An electron and a positive particle of mass 0.5 around a nucleus of mass 4: for which nuclear charges is there provably no bound state?

Particle 1, of charge 1 and mass 0.5, and an electron, particle 2, move around a nucleus of mass 4, particle 3, whose charge Z > 0 need not be whole. Masses are in units of the electron's. The distances of 1 and 2 from the nucleus are a and b, and from each other u. ∇ acts on the coordinates of all three, each scaled by the square root of its mass, and the centre of mass is at rest. E is the bottom of the spectrum. In units of 1/Z bohr and Z² hartree, with λ = 1/Z,
  H = −∇²/2 + V, with V = 1/a − 1/b − λ/u.
With electron 2 in its lowest orbital and particle 1 far away, the energy is E₀ = −2/5, so E ≤ E₀. The electron can also leave with particle 1, with energy −λ²/6, which is below E₀ once λ > 1.550 (rounded up). The task is to prove that E = E₀, so that nothing lies below this threshold, for as large a λ as possible, and without a basis set. For λ just above 1 the far particle feels a net Coulomb attraction, which always binds it, so no proof can pass λ = 1. Variational calculations at six values of λ < 1 find no bound state (computed).

The configurations are |a − b| ≤ u ≤ a + b. The cosines of the triangle's angles at 1, 2 and 3 are c₁ = (a² + u² − b²)/(2au), c₂ = (b² + u² − a²)/(2bu) and c = (a² + b² − u²)/(2ab). It is enough to use functions of a, b and u. With Δ = ∇²,
  |∇a|² = 9/4, |∇b|² = 5/4, |∇u|² = 3, ∇a·∇b = c/4, ∇a·∇u = 2c₁, ∇b·∇u = c₂, Δa = 9/(2a), Δb = 5/(2b), Δu = 6/u.

The local energy of φ = exp(−S₀ − S) is
  W = Hφ/φ = V + Δ(S₀ + S)/2 − |∇(S₀ + S)|²/2.
For any state ψ, integration by parts gives ⟨ψ|H − W|ψ⟩ = ∫|∇ψ − ψ∇φ/φ|²/2 ≥ 0, so E ≥ inf W (Barta's inequality), and φ need not be normalizable. Here S must be finite inside the region. It may have cusps, but no kink across a surface, which would add a delta function to W. There is nothing to spare far away, so as a → ∞, φ must decay in b exactly as the orbital does, as exp(−4b/5). So fix S₀ = 4b/5, and allow only terms in S that do not disturb it. Write
  u(W − E₀) = M − λ,
where M does not depend on λ. Then E = E₀ whenever λ ≤ inf M. M is concave in the coefficients of S, so optimizing them is a convex problem with one constraint for each configuration, and only a few constraints are active. Adding a multiple of f to S changes M at the rate u(Δf/2 − ∇(S₀ + S)·∇f). It can raise the best bound by at most its coefficient times the sum of these rates, weighted by the active constraints' Lagrange multipliers. Limits are for ε → 0⁺. Where M diverges, the constraint is that its leading coefficient is not negative, and the rates are those of that coefficient. The rates use the printed coefficients. Multipliers and optimized values are only computed. The multipliers add up to 1, apart from those where M diverges, and negligible ones are left out. “Proved” means that M ≥ the bound, with its denominators cleared, was verified rigorously for all configurations by Bernstein subdivision. Proved bounds on M are rounded down, and the final limit on Z is rounded to the safe side.

Start with S = α ln(2 + a) + β ln(2 + u), for which
  M = u/a + 9αu/(4a(2 + a)) − αuc/(5(2 + a)) − 2αβuc₁/((2 + a)(2 + u)) − 9(α² + α)u/(8(2 + a)²) + 3β/(2 + u) − 4βuc₂/(5(2 + u)) − 3(β² + β)u/(2(2 + u)²).
With β = 0 and α = 2, M ≥ 0 is proved, which covers no λ yet.
At the optimum, the active constraints are:
  (1) a = 1/ε², b = 1/ε² + 1/ε, u = 1/ε (both far away, in line on the same side of 3): M → −4β/5, multiplier 0.65
  (2) a = 2 + ε, b = 2, u = ε (particles 1 and 2 together): M → 3β/2, multiplier 0.35
Constraint (2) lies on a = ε + ℓ, b = ℓ, u = ε for some ℓ, where
  M → 3β/2.

Each new term comes from a scan of simple ones, whose constants, like that in the starting S, are sized from a computed bound state of a related system. Every candidate in turn is added, with all the coefficients roughly optimized, and one is picked by how much it narrows the gap to λ = 1, with a penalty for a long Δf. The other candidates shown are sampled afterwards, favouring those that gain, but leaving out any that beat it or nearly tie. Pairs of the candidates shown are tried too, though some may be skipped. A pair is kept only if it looks clearly better than those tried that include the term picked and have no tiny coefficient. The search also tries dropping a term that it added earlier, or changing any constant in it. These tries are reported only when they are adopted.

Round 1. About 100 candidates are tried for a term γf, including these:
  f = 1/(10 + a), Δf = 9/(2(10 + a)³) − 9/(2a(10 + a)²).
  f = 1/(3 + a), Δf = 9/(2(3 + a)³) − 9/(2a(3 + a)²).
  f = b²/(2 + a + u), Δf = 15/(2(2 + a + u)) − 9b²/(2a(2 + a + u)²) − 6b²/(u(2 + a + u)²) − b(c + 4c₂)/(2 + a + u)² + b²(21 + 16c₁)/(2(2 + a + u)³). It makes εM → −6γ/5 − 181γ²/324 at a = 1/ε, b = 1/ε, u = 2/ε, so γ ≤ 0.
  f = b²/(a + b + u), Δf = 15/(2(a + b + u)) − 9b²/(2a(a + b + u)²) − 6b²/(u(a + b + u)²) − b(15 + 2c + 8c₂)/(2(a + b + u)²) + b²(13 + c + 8c₁ + 4c₂)/(a + b + u)³. It makes εM → −4γ/5 − 15γ²/64 at a = 1/ε, b = 1/ε, u = 2/ε, so γ ≤ 0.
  f = b²/(20 + a + b), Δf = 15/(2(20 + a + b)) − 9b²/(2a(20 + a + b)²) − b(15 + 2c)/(2(20 + a + b)²) + b²(7 + c)/(20 + a + b)³. It makes εM → −8γ/5 − 15γ²/16 at a = 1/ε, b = 1/ε, u = 2/ε, so γ ≤ 0.
With all the coefficients optimized again:
  f | rates at (1), (2) | weighted sum | best γ | bound
  1/(10 + a) | 0, 0 | 0 | no gain (meaning under about 1% of what is left to gain)
  1/(3 + a) | 0, 0 | 0 | no gain
  b²/(2 + a + u) | −∞, −0.75 | −∞ | −0.12 | 0.64
  b²/(a + b + u) | −∞, −0.75 | −∞ | −0.27 | 0.48
  b²/(20 + a + b) | −∞, 0 | −∞ | −0.18 | 0.32
Keep b²/(2 + a + u), so that S = α ln(2 + a) + β ln(2 + u) + γb²/(2 + a + u).
With γ = −0.12, β = 0.47 and α = 1.3, M ≥ 0.64 is proved, which covers λ ≤ 0.64.
At the optimum, the active constraints are:
  (1) a = 6.86, b = 6.25, u = 1.43 (11° apart as seen from 3): multiplier 0.62
  (2) a = 50, b = ε, u = 50 + ε (particle 2 at 3, in line on opposite sides of 3): M → −225α²/10816 − 25αβ/676 − 75β²/2704 + 2323α/10816 − 1999β/2704 + 125γ/68 + 1, multiplier 0.38
Constraint (2) lies on a = ℓ, b = ε, u = ε + ℓ for some ℓ, where
  M → 1 + 15γℓ/(4(2 + 2ℓ)) + 3(3α + 4β)/(4(2 + ℓ)) + (α − 4β)ℓ/(5(2 + ℓ)) − (11α² + 27α + 36β)ℓ/(24(2 + ℓ)²) − 3ℓ(2α/(3(2 + ℓ)) + β/(2 + ℓ))²/2.

Round 2. About 100 candidates are tried for a term δf, including these:
  f = 1/(10 + a + b + u), Δf = −9/(2a(10 + a + b + u)²) − 5/(2b(10 + a + b + u)²) − 6/(u(10 + a + b + u)²) + (13 + c + 8c₁ + 4c₂)/(10 + a + b + u)³. It makes εM → −5δ/392 at a = 2 + ε, b = ε, u = 2, so δ ≤ 0.
  f = u²/(2 + a + b)², Δf = 18/(2 + a + b)² − 9u²/(a(2 + a + b)³) − 5u²/(b(2 + a + b)³) − 8u(2c₁ + c₂)/(2 + a + b)³ + 3u²(7 + c)/(2 + a + b)⁴. It makes εM → −5δ/16 at a = 2 + ε, b = ε, u = 2, so δ ≤ 0.
  f = b²/(a + b), Δf = 15/(2(a + b)) − 9b²/(2a(a + b)²) − b(15 + 2c)/(2(a + b)²) + b²(7 + c)/(a + b)³.
  f = 1/(30 + a + b + u), Δf = −9/(2a(30 + a + b + u)²) − 5/(2b(30 + a + b + u)²) − 6/(u(30 + a + b + u)²) + (13 + c + 8c₁ + 4c₂)/(30 + a + b + u)³. It makes εM → −5δ/2312 at a = 2 + ε, b = ε, u = 2, so δ ≤ 0.
  f = ab(a² + b² − u²)/(2 + a + b)³.
  f = ln(10 + a), Δf = 9/(2a(10 + a)) − 9/(4(10 + a)²).
  f = b/(2 + a + b), Δf = 5/(2b(2 + a + b)) − (10 + c)/(2(2 + a + b)²) − 9b/(2a(2 + a + b)²) + b(7 + c)/(2 + a + b)³. It makes εM → 5δ/8 at a = 2 + ε, b = ε, u = 2, so δ ≥ 0.
With all the coefficients optimized again:
  f | rates at (1), (2) | weighted sum | best δ | bound
  1/(10 + a + b + u) | −0.00044, −∞ | −∞ | −4.1 | 0.65
  u²/(2 + a + b)² | 0.048, −∞ | −∞ | −0.22 | 0.85
  b²/(a + b) | −0.40, 3.8 | 1.2 | 0.14 | 0.76
  1/(30 + a + b + u) | −0.00024, −∞ | −∞ | −76 | 0.65
  ab(a² + b² − u²)/(2 + a + b)³ | −0.30, −4.4 | −1.9 | −0.037 | 0.71
  ln(10 + a) | −0.044, 0.13 | 0.022 | 2.8 | 0.68
  b/(2 + a + b) | −0.015, +∞ | +∞ | 0.21 | 0.71
Keep u²/(2 + a + b)², so that S = α ln(2 + a) + β ln(2 + u) + γb²/(2 + a + u) + δu²/(2 + a + b)².
With δ = −0.22, γ = −0.2, β = 0.6 and α = 0.2, M ≥ 0.841 is proved, which covers λ ≤ 0.841.
At the optimum, the active constraints are:
  (1) a = 59.01, b = 1.54, u = 59.13 (94° apart as seen from 3): multiplier 0.53
  (2) a = 5.18, b = 4.56, u = 1.52 (16° apart as seen from 3): multiplier 0.34
  (3) a = 1/ε + 0.08, b = 1.67, u = 1/ε + 1.59 (particle 1 far away, 155° apart as seen from 3): M → 151α/835 − 604β/835 + 0.205γ − 218δ/167 + 1, multiplier 0.13

Round 3. About 100 candidates are tried for a term ηf, including these:
  f = abu/(2 + a + b)³.
  f = b/(5 + a + b)², Δf = 5/(2b(5 + a + b)²) − (10 + c)/(5 + a + b)³ − 9b/(a(5 + a + b)³) + 3b(7 + c)/(5 + a + b)⁴.
  f = b²/(30 + a + b + u), Δf = 15/(2(30 + a + b + u)) − 9b²/(2a(30 + a + b + u)²) − 6b²/(u(30 + a + b + u)²) − b(15 + 2c + 8c₂)/(2(30 + a + b + u)²) + b²(13 + c + 8c₁ + 4c₂)/(30 + a + b + u)³.
  f = b/(20 + a + b)², Δf = 5/(2b(20 + a + b)²) − (10 + c)/(20 + a + b)³ − 9b/(a(20 + a + b)³) + 3b(7 + c)/(20 + a + b)⁴.
  f = abu/(20 + a + b)³.
With all the coefficients optimized again:
  f | rates at (1), (2), (3) | weighted sum | best η | bound
  abu/(2 + a + b)³ | −0.20, 0.029, −0.25 | −0.13 | −0.57 | 0.886
  b/(5 + a + b)² | −0.0030, −0.00024, 0 | −0.0017 | no gain
  b²/(30 + a + b + u) | 0.25, −0.12, 0.21 | 0.12 | 0.12 | 0.855
  b/(20 + a + b)² | −0.0019, −0.00051, 0 | −0.0012 | no gain
  abu/(20 + a + b)³ | −0.088, 0.0018, −0.25 | −0.079 | −0.41 | 0.858
Keep abu/(2 + a + b)³, so that S = α ln(2 + a) + β ln(2 + u) + γb²/(2 + a + u) + δu²/(2 + a + b)² + ηabu/(2 + a + b)³.
With η = −0.6, δ = −0.4, γ = −0.18, β = 0.9 and α = −0.4, M ≥ 0.883 is proved, which covers λ ≤ 0.883.
At the optimum, the active constraints are:
  (1) a = 40.83, b = 1.21, u = 40.98 (96° apart as seen from 3): multiplier 0.44
  (2) a = 7.1, b = 7.56, u = 2.02 (15° apart as seen from 3): multiplier 0.27
  (3) a = 1/ε + 0.88, b = 1.18, u = 1/ε + 0.3 (particle 1 far away, 61° apart as seen from 3): M → −29α/295 + 116β/295 + 0.695γ + 51δ/59 + 7η/118 + 1, multiplier 0.19
  (4) a = 1/ε + 0.33, b = 1.19, u = 1/ε + 0.86 (particle 1 far away, 116° apart as seen from 3): M → 53α/595 − 212β/595 + 0.685γ − 118δ/119 + 6η/119 + 1, multiplier 0.1

Round 4. About 100 candidates are tried for a term ζf, including these:
  f = b²u/(20 + a + b)², Δf = 6b²/(u(20 + a + b)²) + 15u/(2(20 + a + b)²) + 4bc₂/(20 + a + b)² − 9b²u/(a(20 + a + b)³) − 4b²(2c₁ + c₂)/(20 + a + b)³ − bu(15 + 2c)/(20 + a + b)³ + 3b²u(7 + c)/(20 + a + b)⁴.
  f = (a² + b² − u²)/(20 + a + b)², Δf = 3/(20 + a + b)² − 9(a² + b² − u²)/(a(20 + a + b)³) − 5(a² + b² − u²)/(b(20 + a + b)³) − 2a(9 + c)/(20 + a + b)³ − 2b(5 + c)/(20 + a + b)³ + 8u(2c₁ + c₂)/(20 + a + b)³ + 3(7 + c)(a² + b² − u²)/(20 + a + b)⁴.
  f = ln(5 + u), Δf = 6/(u(5 + u)) − 3/(5 + u)².
  f = b²/(a + b).
  f = ab/(20 + a + b)², Δf = 5a/(2b(20 + a + b)²) + 9b/(2a(20 + a + b)²) + c/(2(20 + a + b)²) − a(10 + c)/(20 + a + b)³ − b(18 + c)/(20 + a + b)³ + 3ab(7 + c)/(20 + a + b)⁴.
  f = u²/(20 + a + b)², Δf = 18/(20 + a + b)² − 9u²/(a(20 + a + b)³) − 5u²/(b(20 + a + b)³) − 8u(2c₁ + c₂)/(20 + a + b)³ + 3u²(7 + c)/(20 + a + b)⁴.
  f = b²u/(2 + a + b)², Δf = 6b²/(u(2 + a + b)²) + 15u/(2(2 + a + b)²) + 4bc₂/(2 + a + b)² − 9b²u/(a(2 + a + b)³) − 4b²(2c₁ + c₂)/(2 + a + b)³ − bu(15 + 2c)/(2 + a + b)³ + 3b²u(7 + c)/(2 + a + b)⁴.
With all the coefficients optimized again:
  f | rates at (1), (2), (3), (4) | weighted sum | best ζ | bound
  b²u/(20 + a + b)² | 0.54, 0.022, 1.4, 1.4 | 0.65 | 0.097 | 0.908
  (a² + b² − u²)/(20 + a + b)² | 0.10, −0.014, −0.98, 0.89 | −0.057 | no gain
  ln(5 + u) | −0.085, 0.057, 0.39, −0.36 | 0.016 | 1.1 | 0.894
  b²/(a + b) | 1.2, −0.97, 1.4, 1.4 | 0.67 | 0.053 | 0.916
  ab/(20 + a + b)² | −0.0033, −0.0048, 0.059, 0.050 | 0.013 | no gain
  u²/(20 + a + b)² | −0.085, 0.0080, 0.86, −0.99 | 0.029 | no gain
  b²u/(2 + a + b)² | 1.0, 0.12, 1.4, 1.4 | 0.88 | 0.11 | 0.942
Keep b²u/(2 + a + b)², so that S = α ln(2 + a) + β ln(2 + u) + γb²/(2 + a + u) + δu²/(2 + a + b)² + ηabu/(2 + a + b)³ + ζb²u/(2 + a + b)².
With ζ = 0.11, η = −0.66, δ = −0.33, γ = −0.22, β = 0.87 and α = −0.1, M ≥ 0.94 is proved, which covers λ ≤ 0.94.
At the optimum, the active constraints are:
  (1) a = 9.68, b = 1.57, u = 9.75 (88° apart as seen from 3): multiplier 0.55
  (2) a = 4.5, b = 4.1, u = 1.94 (26° apart as seen from 3): multiplier 0.39
  (3) a = 1/ε, b = 2.4, u = 1/ε + 2.4 (particle 1 far away, in line on opposite sides of 3): M → α/5 − 4β/5 − 21γ/40 − 25δ/24 − 21ζ/20 − 23η/48 + 1, multiplier 0.03
  (4) a = 1/ε + 3, b = 1/ε, u = 3 (both far away, in line on the same side of 3): M → −9β²/50 + 21βγ/5 − 9βζ/20 − 207γ²/8 + 21γζ/4 − 9ζ²/32 + 9β/10 − 54γ/5 + 27ζ/20, multiplier 0.03
  (5) a = 2 + ε, b = ε, u = 2 (particle 2 at 3, in line on the same side of 3): εM → 5η/32 − 5δ/16, multiplier 0.53
  (6) a = 1/ε², b = 1/ε, u = 1/ε² + 1/ε (both far away, in line on opposite sides of 3): εM → −γ − 2ζ, multiplier 0.031
Constraint (4) lies on a = 1/ε + ℓ, b = 1/ε, u = ℓ for some ℓ, where
  M → 3ζ/4 − 3γ − (55γ² + 312γ − 24ζ)ℓ/120 + 3β/(2 + ℓ) + 4βℓ/(5(2 + ℓ)) − 3βℓ/(2(2 + ℓ)²) − 3ℓ(7γ/3 − ζ/4 − β/(2 + ℓ))²/2.

Round 5. About 100 candidates are tried for a term κf, including these:
  f = 1/(1 + u), Δf = 6/(1 + u)³ − 6/(u(1 + u)²).
  f = ln(20 + (a − b)²), Δf = 9(a − b)/(a(20 + (a − b)²)) − 5(a − b)/(b(20 + (a − b)²)) + (7 − c)/(20 + (a − b)²) + 2(a − b)²(c − 7)/(20 + (a − b)²)².
  f = b/(20 + a + b)².
  f = 1/(3 + a).
  f = ab(a² + b² − u²)/(2 + a + b)⁴.
  f = ln(10 + a).
With all the coefficients optimized again:
  f | rates at (1), (2), (3), (4), (5), (6) | weighted sum | best κ | bound
  1/(1 + u) | 0.019, 0.071, 0, 0.21, 0, 0 | 0.044 | 0.12 | 0.945
  ln(20 + (a − b)²) | 0.35, 0.33, 1.4, −0.72, −0.42, 0 | 0.12 | no gain
  b/(20 + a + b)² | −0.0025, −0.00092, 0, 0, 0.0052, 0 | 0.0010 | no gain
  1/(3 + a) | 0.0045, 0.0080, 0, 0, 0, 0 | 0.0056 | 4.6 | 0.957
  ab(a² + b² − u²)/(2 + a + b)⁴ | 0.00048, −0.021, 0, 0, 0, 0 | −0.0079 | −0.66 | 0.944
  ln(10 + a) | 0.023, −0.0013, 0.2, 0, 0, 0 | 0.018 | 1.5 | 0.959
Keep ln(10 + a), so that S = α ln(2 + a) + β ln(2 + u) + γb²/(2 + a + u) + δu²/(2 + a + b)² + ηabu/(2 + a + b)³ + ζb²u/(2 + a + b)² + κ ln(10 + a).
With κ = 1.5, ζ = 0.11, η = −0.56, δ = −0.285, γ = −0.22, β = 0.822 and α = −0.9, M ≥ 0.957 is proved, which covers λ ≤ 0.957.
At the optimum, the active constraints are:
  (1) a = 5.61, b = 5.33, u = 1.9 (20° apart as seen from 3): multiplier 0.44
  (2) a = 22.5, b = 1.83, u = 22.73 (95° apart as seen from 3): multiplier 0.42
  (3) a = 1/ε + 3, b = 1/ε, u = 3 (both far away, in line on the same side of 3): M → −9β²/50 + 21βγ/5 − 9βζ/20 − 207γ²/8 + 21γζ/4 − 9ζ²/32 + 9β/10 − 54γ/5 + 27ζ/20, multiplier 0.07
  (4) a = 1.39, b = 0.04, u = 1.43 (in line on opposite sides of 3): multiplier 0.05
  (5) a = 1/ε + 3, b = 3, u = 1/ε (particle 1 far away, in line on the same side of 3): M → −α/5 + 4β/5 − 9γ/8 + 19δ/6 − 9ζ/4 − 7η/12 − κ/5 + 1, multiplier 0.02

Round 6. About 90 candidates are tried for a term νf, including these:
  f = b/(2 + a + b)², Δf = 5/(2b(2 + a + b)²) − (10 + c)/(2 + a + b)³ − 9b/(a(2 + a + b)³) + 3b(7 + c)/(2 + a + b)⁴.
  f = (a² + b² − u²)/(2 + a + b)², Δf = 3/(2 + a + b)² − 9(a² + b² − u²)/(a(2 + a + b)³) − 5(a² + b² − u²)/(b(2 + a + b)³) − 2a(9 + c)/(2 + a + b)³ − 2b(5 + c)/(2 + a + b)³ + 8u(2c₁ + c₂)/(2 + a + b)³ + 3(7 + c)(a² + b² − u²)/(2 + a + b)⁴.
  f = ln(20 + a² + b²), Δf = (420 + 11a² + 15b² + u²)/(20 + a² + b²)².
  f = ab/(5 + a² + b²), Δf = 5a/(2b(5 + a² + b²)) + 9b/(2a(5 + a² + b²)) + c/(2(5 + a² + b²)) − 35ab/(5 + a² + b²)² − a²c/(5 + a² + b²)² − b²c/(5 + a² + b²)² + 18a³b/(5 + a² + b²)³ + 10ab³/(5 + a² + b²)³ + 4a²b²c/(5 + a² + b²)³.
With all the coefficients optimized again:
  f | rates at (1), (2), (3), (4), (5) | weighted sum | best ν | bound
  b/(2 + a + b)² | 0.00079, −0.011, 0, 3.5, 0 | 0.17 | 0.089 | 0.963
  (a² + b² − u²)/(2 + a + b)² | −0.062, 0.14, 0, 1.0, −2 | 0.042 | 0.18 | 0.964
  ln(20 + a² + b²) | −0.11, −0.030, 0, 0.67, −0.4 | −0.036 | −0.062 | 0.960
  ab/(5 + a² + b²) | −0.057, −0.32, 0, 8.6, −0.58 | 0.26 | 0.014 | 0.961
Keep (a² + b² − u²)/(2 + a + b)², so that S = α ln(2 + a) + β ln(2 + u) + γb²/(2 + a + u) + δu²/(2 + a + b)² + ηabu/(2 + a + b)³ + ζb²u/(2 + a + b)² + κ ln(10 + a) + ν(a² + b² − u²)/(2 + a + b)².
With ν = 0.2, κ = 1.7, ζ = 0.11, η = −0.14, δ = −0.07, γ = −0.22, β = 0.77 and α = −1.13, M ≥ 0.962 is proved, which covers λ ≤ 0.962.
The search went further, but those steps are left out, as each gained little or was not proved.

In all, S = −1.13 ln(2 + a) + 0.77 ln(2 + u) − 0.22b²/(2 + a + u) − 0.07u²/(2 + a + b)² − 0.14abu/(2 + a + b)³ + 0.11b²u/(2 + a + b)² + 1.7 ln(10 + a) + 0.2(a² + b² − u²)/(2 + a + b)²
proves that no such state lies below the threshold if Z ≥ 1.04.